Cutting a 12-site piece of the triangular lattice into fragments: lower bounds in the extended Hubbard model

The sites, with one orbital each, lie on a triangular grid:

   1
 2   3   4   5
   6       7   8   9  10
                11  12

The 18 nearest-neighbour bonds are 1–2–3–4–5, 7–8–9–10, 11–12, 1–3, 2–6, 3–6, 4–7, 5–7, 5–8, 8–11, 9–11, 9–12 and 10–12. The Hamiltonian is H = −t Σ hᵢⱼ + U Σ nᵢ↑nᵢ↓ + V Σ (nᵢ − 1)(nⱼ − 1), where hᵢⱼ = Σσ (c†ᵢσ cⱼσ + h.c.) hops along a bond. Here t = 1, U = 8 and V = 1.5 on the bonds, so energies are in units of t.

We bound E₀, the lowest energy of this finite lattice model with 13 electrons, using interacting pieces of at most five sites.

Bounds are rounded outwards (lower ones down, upper ones up). Gaps and percentages come from the printed numbers.

From above, the best determinant found gives 2.139 and a Lanczos vector of spin 1/2 over 731,808 determinants gives E₀ ≤ 0.845, with a hopping energy of −10.4. For a lower bound, put xᵢ = nᵢ − 1 and qᵢ = xᵢ²/2. Since Σxᵢ = 1, the on-site terms equal 8Σqᵢ + 4, and any multiple μ(Σxᵢ − 1) can be subtracted. If H is cut into pieces, E₀ is at least the sum of their lowest eigenvalues, each taken over all electron numbers N and spins S (Anderson's bound).

Start with the triangles with linking pieces. A linking piece is a bond that those rings miss, with its neighbours if that makes at most six. Each term is shared equally among those of the eight pieces that contain it. Here μ = 3.6, which leaves a constant of 7.6. Like pieces share a row.

piece | how many | N, S | energy ≥
−(h₁₂ + h₁₃) − 0.5h₂₃ + 8q₁ + 4q₂ + (8/3)q₃ − 3.6x₁ − 1.8x₂ − 1.2x₃ + 1.5(x₁x₂ + x₁x₃) + 0.75x₂x₃ | 3 | 4, 1 | −1.428
−h₃₄ + (8/3)q₃ + 4q₄ − 1.2x₃ − 1.8x₄ + 1.5x₃x₄ | 1 | 2, 0 | −1.318
−(h₄₅ + h₄₇) − 0.5h₅₇ + 4(q₄ + q₅ + q₇) − 1.8(x₄ + x₅ + x₇) + 1.5(x₄x₅ + x₄x₇) + 0.75x₅x₇ | 2 | 3, 1/2 | −1.637
−(h₈₉ + h₈,₁₁) − 0.5h₉,₁₁ + 4(q₈ + q₁₁) + (8/3)q₉ − 1.8(x₈ + x₁₁) − 1.2x₉ + 1.5(x₈x₉ + x₈x₁₁) + 0.75x₉x₁₁ | 1 | 3, 1/2 | −1.794
−0.5(h₉,₁₁ + h₉,₁₂) − h₁₁,₁₂ + (8/3)q₉ + 4(q₁₁ + q₁₂) − 1.2x₉ − 1.8(x₁₁ + x₁₂) + 0.75(x₉x₁₁ + x₉x₁₂) + 1.5x₁₁x₁₂ | 1 | 3, 1/2 | −1.252

So E₀ ≥ 7.6 − 3×1.428 − 1.318 − 2×1.637 − 1.794 − 1.252 = −4.322. The pieces' ground states disagree: ⟨h₉,₁₂⟩ is 0.28 in {9, 11, 12} but 0.63 in {9, 10, 12} (the symmetry-averaged trial state has 0.40), and ⟨q₉⟩ is 0.020 in {9, 11, 12} but 0.161 in {9, 10, 12} (the trial state has 0.117). Moving a little of a term to the piece where it contributes the higher energy raises the sum.

The next table tunes the shares, then adds a free-electron piece that spans the whole graph (its minimum is −Σ|one-electron levels|), and then lets overlapping pieces trade terms Sᵢ·Sⱼ, xᵢxⱼ and longer hops that cancel in the sum. Each entry has its own tuned μ. A piece that lies inside a larger one is dropped.

pieces | how many | sites in each | equal | tuned | free piece | trades | gap/hopping energy | seconds
bonds | 18 | 2 | −19.21 | −18.81 | −6.73 | −6.73 | 73% | 1
stars (a site and its neighbours) | 5 | 4–5 | −0.84 | −0.01 | −0.01 | 0.08 | 7.4% | 2.5
connected triples | 25 | 3 | −7.32 | −3.12 | −2.86 | −2.70 | 34% | 4.4
triangles with linking pieces | 8 | 2–3 | −4.30 | −3.90 | −3.09 | −3.02 | 37% | 1.1
connected sets of four | 33 | 4 | −7.12 | −0.85 | −0.85 | −0.59 | 14% | 12
fused triangles (joined in pairs where they share a bond) with linking pieces | 5 | 2–4 | −1.80 | −1.49 | −1.45 | −1.30 | 21% | 1.1

For the stars, the three steps remove 49%, 0% and 5% of the equal shares' gap.

Here is a whole certificate on the stars, with the shares from the column “tuned” rounded. Here μ = 2.3, which leaves a constant of 6.3. A piece's slack is its mean in the trial state less its bound.

piece | copies | N, S | energy ≥ | slack
−(h₁₂ + h₁₃ + h₂₃ + h₂₆ + h₃₆) − 0.65h₃₄ + 8(q₁ + q₂ + q₆) + 6.75q₃ + 1.05q₄ − 2.3(x₁ + x₂ + x₆) − 1.9x₃ − 0.35x₄ + 1.5(x₁x₂ + x₁x₃ + x₂x₃ + x₂x₆ + x₃x₆) + 0.35x₃x₄ | 1 | 6, 0 | −1.876 | 0.118
−0.35(h₃₄ + h₄₅ + h₄₇) − 0.1h₅₇ + 1.25q₃ + 4.3q₄ + 0.95(q₅ + q₇) − 0.4x₃ − 0.95x₄ − 0.35(x₅ + x₇) + 1.15x₃x₄ + 0.45(x₄x₅ + x₄x₇) − 0.25x₅x₇ | 1 | 5, 1/2 | −0.494 | 0.176
−0.65(h₄₅ + h₄₇) − 0.95h₅₇ − 0.75(h₅₈ + h₇₈) + 2.65q₄ + 5.9(q₅ + q₇) + 2.05q₈ − x₄ − 1.5(x₅ + x₇) − 0.85x₈ + 1.05(x₄x₅ + x₄x₇) + 1.35x₅x₇ + 0.6(x₅x₈ + x₇x₈) | 1 | 5, 1/2 | −1.492 | 0.297
0.05h₅₇ − 0.25(h₅₈ + h₇₈ + h₈₉) − 0.3h₈,₁₁ − 0.1h₉,₁₁ + 1.15(q₅ + q₇) + 2.9q₈ + 0.4q₉ + 0.85q₁₁ − 0.45(x₅ + x₇) − 0.75x₈ − 0.05x₉ − 0.25x₁₁ + 0.4x₅x₇ + 0.9(x₅x₈ + x₇x₈) + 0.35(x₈x₉ + x₈x₁₁) − 0.15x₉x₁₁ | 1 | 6, 1 | −0.523 | 0.183
−0.75h₈₉ − 0.7h₈,₁₁ − (h₉,₁₀ + h₉,₁₂ + h₁₀,₁₂ + h₁₁,₁₂) − 0.9h₉,₁₁ + 3.05q₈ + 7.6q₉ + 8(q₁₀ + q₁₂) + 7.15q₁₁ − 0.7x₈ − 2.25x₉ − 2.3(x₁₀ + x₁₂) − 2.05x₁₁ + 1.15(x₈x₉ + x₈x₁₁) + 1.5(x₉x₁₀ + x₉x₁₂ + x₁₀x₁₂ + x₁₁x₁₂) + 1.65x₉x₁₁ | 1 | 6, 0 | −1.970 | 0.126

So E₀ ≥ 6.3 − 1.876 − 0.494 − 1.492 − 0.523 − 1.970 = −0.055. The slacks add up to 0.900, which is this certificate's gap, and 33% of that lies in the piece on {4, 5, 7, 8}. The best entry in the table of all the cuts gives 0.08 ≤ E₀ ≤ 0.845.